The vorticity at which a superconducting disc nucleates in a non-uniform field

The linearized Ginzburg–Landau operator H = (−i∇ − A)² acts on the continuum disc r < 1, with ∂ψ/∂r = 0 at r = 1. The field is B = 14 − 4r², plus a line of 2/3 flux quanta at the centre, where ψ vanishes, so A_φ = (2/3)/r + 7r − r³. Which angular factor e^(imφ) has the lowest level E, and what is E?

Bounds, including those on the potential, are rounded outwards (lower ones down, upper ones up). Gaps come from the printed numbers.

The enclosed flux is Φ = 2/3 + 7r² − r⁴ quanta, and sector m has the potential (m − Φ)²/r². Since 2/3 ≤ Φ ≤ 20/3, any m < 0 or m > 7 has a higher potential everywhere than the nearer of those two, and can't be lowest. Put x = r² and write the radial function as r^|m − 2/3| f(x). For f > 0 obeying the boundary conditions, a sector's lowest level lies within the range of Hf/f (Barta). When its numerator and denominator are expanded in x^j(1 − x)^(n − j), with n the larger degree, Hf/f is a weighted mean of the ratios of their coefficients. Numerical solutions suggest separating the sectors at 6.08.

The potential alone exceeds 18.4 for m = 0.

m = 4: Hf = [−12x f″ − 52f′ − (140 − 167x + 42x² − 3x³)f]/3, with f′(1) = −(5/3)f(1).
  f = 139 − 422x + 700x² − 806x³ + 698x⁴ − 454x⁵ + 209x⁶ − 60x⁷ + 8x⁸, f′ = −422 + 1400x − 2418x² + 2792x³ − 2270x⁴ + 1254x⁵ − 420x⁶ + 64x⁷,
  Hf/f = (2484 − 7307x + 9456x² + 2185x³ − 35988x⁴ + 75630x⁵ − 84732x⁶ + 55761x⁷ − 21280x⁸ + 4483x⁹ − 516x¹⁰ + 24x¹¹)/(417 − 1266x + 2100x² − 2418x³ + 2094x⁴ − 1362x⁵ + 627x⁶ − 180x⁷ + 24x⁸).
The ratios are 2484/417 ≈ 5.96, 20017/3321 ≈ 6.03, 73006/12375 ≈ 5.90, 168334/28317 ≈ 5.94, 264788/44040 ≈ 6.01, 292336/48786 ≈ 5.99, 233360/39243 ≈ 5.95, 136627/22905 ≈ 5.96, 57148/9501 ≈ 6.01, 15992/2667 ≈ 6.00, 2696/456 ≈ 5.91, 200/36 ≈ 5.56, all below 6.08.

m = 1: Hf = [−12x f″ − 16f′ − (14 − 149x + 42x² − 3x³)f]/3, with f′(1) = −(1/6)f(1).
  f = 36 − 83x + 86x² − 42x³ + 9x⁴, f′ = −83 + 172x − 126x² + 36x³,
  Hf/f = (824 + 1710x − 10043x² + 15124x³ − 10245x⁴ + 3363x⁵ − 504x⁶ + 27x⁷)/(108 − 249x + 258x² − 126x³ + 27x⁴).
The ratios are 824/108 ≈ 7.63, 7478/507 ≈ 14.75, 17521/1032 ≈ 16.98, 19399/1209 ≈ 16.05, 12861/903 ≈ 14.24, 5896/438 ≈ 13.46, 1796/129 ≈ 13.92, 256/18 ≈ 14.22, all above 6.08.

m = 2: Hf = [−12x f″ − 28f′ − (56 − 155x + 42x² − 3x³)f]/3, with f′(1) = −(2/3)f(1).
  f = 23 − 63x + 86x² − 66x³ + 28x⁴ − 5x⁵, f′ = −63 + 172x − 198x² + 112x³ − 25x⁴,
  Hf/f = (476 + 213x − 5251x² + 12573x³ − 13699x⁴ + 7650x⁵ − 2149x⁶ + 294x⁷ − 15x⁸)/(69 − 189x + 258x² − 198x³ + 84x⁴ − 15x⁵).
The ratios are 476/69 ≈ 6.90, 4021/363 ≈ 11.08, 9568/867 ≈ 11.04, 12196/1245 ≈ 9.80, 11176/1179 ≈ 9.48, 7675/750 ≈ 10.23, 3373/312 ≈ 10.81, 808/78 ≈ 10.36, 92/9 ≈ 10.22, all above 6.08.

m = 3: Hf = [−12x f″ − 40f′ − (98 − 161x + 42x² − 3x³)f]/3, with f′(1) = −(7/6)f(1).
  f = 56 − 165x + 259x² − 258x³ + 167x⁴ − 64x⁵ + 11x⁶, f′ = −165 + 518x − 774x² + 668x³ − 320x⁴ + 66x⁵,
  Hf/f = (1112 − 1750x − 4763x² + 23313x³ − 41117x⁴ + 38172x⁵ − 19170x⁶ + 4960x⁷ − 654x⁸ + 33x⁹)/(168 − 495x + 777x² − 774x³ + 501x⁴ − 192x⁵ + 33x⁶).
The ratios are 1112/168 ≈ 6.62, 8258/1017 ≈ 8.12, 21269/2865 ≈ 7.42, 34380/4917 ≈ 6.99, 40850/5622 ≈ 7.27, 33189/4416 ≈ 7.52, 17311/2382 ≈ 7.27, 6016/852 ≈ 7.06, 1404/183 ≈ 7.67, 136/18 ≈ 7.56, all above 6.08.

m = 5: Hf = [−12x f″ − 64f′ − (182 − 173x + 42x² − 3x³)f]/3, with f′(1) = −(13/6)f(1).
  f = 89 − 279x + 470x² − 553x³ + 498x⁴ − 347x⁵ + 177x⁶ − 58x⁷ + 9x⁸, f′ = −279 + 940x − 1659x² + 1992x³ − 1735x⁴ + 1062x⁵ − 406x⁶ + 72x⁷,
  Hf/f = (1658 − 5265x + 8447x² − 5259x³ − 12562x⁴ + 42256x⁵ − 59604x⁶ + 46589x⁷ − 20147x⁸ + 4524x⁹ − 552x¹⁰ + 27x¹¹)/(267 − 837x + 1410x² − 1659x³ + 1494x⁴ − 1041x⁵ + 531x⁶ − 174x⁷ + 27x⁸).
The ratios are 1658/267 ≈ 6.2097, 12973/2100 ≈ 6.1776, 46987/7725 ≈ 6.0825, 107409/17421 ≈ 6.1655, 164798/26652 ≈ 6.1833, 176964/28989 ≈ 6.1045, 139164/22845 ≈ 6.0917, 80421/13026 ≈ 6.1739, 32433/5262 ≈ 6.1636, 8720/1434 ≈ 6.0809, 1532/237 ≈ 6.4641, 112/18 ≈ 6.2222, all above 6.08.

m = 6: Hf = [−12x f″ − 76f′ − (224 − 179x + 42x² − 3x³)f]/3, with f′(1) = −(8/3)f(1).
  f = 59 − 190x + 308x² − 313x³ + 203x⁴ − 77x⁵ + 13x⁶, f′ = −190 + 616x − 939x² + 812x³ − 385x⁴ + 78x⁵,
  Hf/f = (1224 − 1087x − 11580x² + 42457x³ − 67265x⁴ + 57047x⁵ − 26160x⁶ + 6170x⁷ − 777x⁸ + 39x⁹)/(177 − 570x + 924x² − 939x³ + 609x⁴ − 231x⁵ + 39x⁶).
The ratios are 1224/177 ≈ 6.92, 9929/1023 ≈ 9.71, 23788/2736 ≈ 8.69, 33777/4437 ≈ 7.61, 37649/4761 ≈ 7.91, 30411/3471 ≈ 8.76, 15162/1713 ≈ 8.85, 4625/552 ≈ 8.38, 948/105 ≈ 9.03, 68/9 ≈ 7.56, all above 6.08.

m = 7: Hf = [−12x f″ − 88f′ − (266 − 185x + 42x² − 3x³)f]/3, with f′(1) = −(19/6)f(1).
  f = 155 − 504x + 766x² − 658x³ + 308x⁴ − 61x⁵, f′ = −504 + 1532x − 1974x² + 1232x³ − 305x⁴,
  Hf/f = (3122 + 9539x − 82418x² + 185603x³ − 195862x⁴ + 103140x⁵ − 26195x⁶ + 3486x⁷ − 183x⁸)/(465 − 1512x + 2298x² − 1974x³ + 924x⁴ − 183x⁵).
The ratios are 3122/465 ≈ 6.71, 34515/2208 ≈ 15.63, 71771/4734 ≈ 15.16, 66246/6102 ≈ 10.86, 48288/5154 ≈ 9.37, 36059/2853 ≈ 12.64, 15548/993 ≈ 15.66, 2324/201 ≈ 11.56, 232/18 ≈ 12.89, all above 6.08.

So the ground state has m = 4. Polynomials fitted to flatten Hf/f about the numerical energies, checked exactly, for it and for m = 5, which lies about 0.264 higher:
degree | E ≥ | E ≤ | m = 5 level ≥ | ≤ | E's gap/splitting | seconds
3 | −7 | 12 | −10 | 15 | 72 | 0.01
4 | 3.0 | 8.0 | 2.4 | 8.9 | 19 | 0.01
6 | 5.82 | 6.02 | 6.06 | 6.31 | 0.76 | 0.02
8 | 5.9218 | 5.9261 | 6.1853 | 6.1908 | 0.016 | 0.03
11 | 5.9239612 | 5.9239677 | 6.1880674 | 6.1880757 | 2.5e-5 | 0.04
15 | 5.92396447366 | 5.92396447411 | 6.18807155904 | 6.18807155960 | 1.7e-9 | 0.06

The candidate sectors' lowest levels are about 29.507 (m = 0), 12.437 (m = 1), 9.952 (m = 2), 7.371 (m = 3), 5.924 (m = 4), 6.188 (m = 5), 8.394 (m = 6) and 12.638 (m = 7). The commutator bound H ≥ B would claim 10, which is false here: it omits a boundary term.

The lowest sector as B is scaled, with the flux line fixed:
factor | m | lower | upper
0.3 | 1 | 1.4596 | 1.4597
0.55 | 2 | 3.0709 | 3.0710
0.85 | 4 | 4.9977 | 4.9978
1 | 4 | 5.9239 | 5.9240
1.1 | 5 | 6.4448 | 6.4449